How low can the lattice energy of rigid-ion Cs₄F₂O be, over all crystal structures?

Ions are modelled as classical hard spheres with central point charges: Cs⁺ of radius 1.7 Å, F⁻ of radius 1.35 Å and O²⁻ of radius 1.4 Å. Two ions that don't overlap have the energy Z_i Z_j/r, with r in Å, so the unit is e²/(4πε₀ Å), about 14.4 eV. The radii only define a model, which needn't reproduce a real compound. Bound E₀, the infimum of the Ewald energy per formula unit over all periodic arrangements with the composition Cs₄F₂O, at any density and with any cell.

Bounds are rounded outwards (lower ones down, upper ones up), and the separate crystals' energies up. Gaps come from the printed bounds, as does the final percentage saved, which is rounded up.

Onsager spreads each charge over its ion's surface. By Newton's theorem no pair energy changes, and the total with the self-energies Z²/(2R) is a nonnegative field energy. So E₀ ≥ −(4/1.7 + 2/1.35 + 4/1.4)/2 ≈ −(2.3529 + 1.4815 + 2.8571)/2 ≥ −3.346. Shells of like sign may overlap, since that only lowers their repulsion. So the cations' shells can grow by δ if the anions' shrink by δ. The best δ solves 4/(1.7 + δ)² = 2/(1.35 − δ)² + 4/(1.4 − δ)², and δ = −0.31 gives E₀ ≥ −(4/1.39 + 2/1.66 + 4/1.71)/2 ≈ −(2.8777 + 1.2048 + 2.3392)/2 ≥ −3.211.

The contact distances are Cs–Cs 3.4, Cs–F 3.05, Cs–O 3.1, F–F 2.7, F–O 2.75, O–O 2.8, and the radius ratios are 1.26 and 1.21. Each structure type (or its antitype) below has its free parameters tuned within a range and is shrunk until ions touch. Only the nearest shells are listed.
type | F around Cs | O around Cs | touching, to 0.5% | volume (Å³) | E, at most
spinel | 3 at 3.05, 1 at 5.26 | 1 at 3.10, 3 at 5.40 | Cs–F, Cs–O | 267 | −2.5642
K₂NiF₄ (c/a = 2.8) | 0.5 at 3.06, 2 at 3.99 | 1.5 at 3.10–3.11, 4 at 6.93–6.94 | Cs–F, Cs–O | 334 | −2.4925
The first is Fd-3m (origin choice 1) with a = 12.88, O at (0, 0, 0), F at (5/8, 5/8, 5/8), Cs at (0.389, 0.389, 0.389). Separate crystals, 2 CsF (CsCl type, −0.5779 each) + Cs₂O (fluorite type, −1.6254), give −2.7812, which is lower.
The spinel type lies 0.6468 above the better smearing bound. No shells overlap in it, so all of that is field energy.

More generally, replace each pair energy by a smooth h_ij(r) that is no larger beyond contact. If the matrix of Fourier transforms ĥ_ij(k) is positive semidefinite, the sum of h over all pairs and self-pairs is a sum of squares over k, so E₀ ≥ −[4h_CsCs(0) + 2h_FF(0) + h_OO(0)]/2. A semidefinite program takes h_ij as a Gaussian-smoothed pair energy plus a polynomial in r² times a Gaussian, and interval arithmetic verifies it. Its dual is the relaxed optimum, a set of neighbour shells (uncertified, and counted only above 0.02 neighbours) that no crystal need have. Gaps are relative to the best lattice energy found.
method | F touching Cs | O touching Cs | h_CsCs(0), h_FF(0), h_OO(0) | lower bound | gap | seconds (per Gaussian width)
ionic radii | – | – | 0.588, 0.741, 2.857 | −3.346 | 20% | –
shifted radii | – | – | 0.7194, 0.6024, 2.3392 | −3.211 | 15% | –
degree 3 | 3.59 | 3.4 | 0.639, 0.564, 2.183 | −2.934 | 5.5% | 1.6
degree 7 | 3.11 | 3.03 | 0.6370, 0.5435, 2.1106 | −2.8728 | 3.3% | 2.4
degree 15 | 3.07 | 3 | 0.63591, 0.54228, 2.10645 | −2.8674 | 3.1% | 3.5
degree 23 | 3.07 | 3 | 0.6360, 0.5421, 2.1059 | −2.8671 | 3.1% | 7.4
So −2.8671 ≤ E₀ ≤ −2.7812.

nearest shells | relaxed optimum | spinel type
Cs around Cs | 9.49 at 3.65, 17.4 at 5.58 | 3 at 4.04, 6 at 4.57
F around Cs | 3.07 at 3.05, 8.62 at 5.84 | 3 at 3.05, 1 at 5.26
O around Cs | 3 at 3.10, 8.37 at 5.90 | 1 at 3.10, 3 at 5.40
F around F | 1.98 at 4.27, 4.06 at 6.07 | 6 at 4.55, 12 at 7.89
O around F | 4.77 at 4.33, 2.64 at 6.13 | 6 at 5.34, 8 at 8.36
O around O | 6.33 at 4.39, 6.39 at 6.19 | 4 at 5.58, 12 at 9.11
Without the hard cores between like charges, the gap grows by less than a hundredth of itself.

So forming Cs₄F₂O from the separate crystals above can save at most 3.1% of their lattice energy.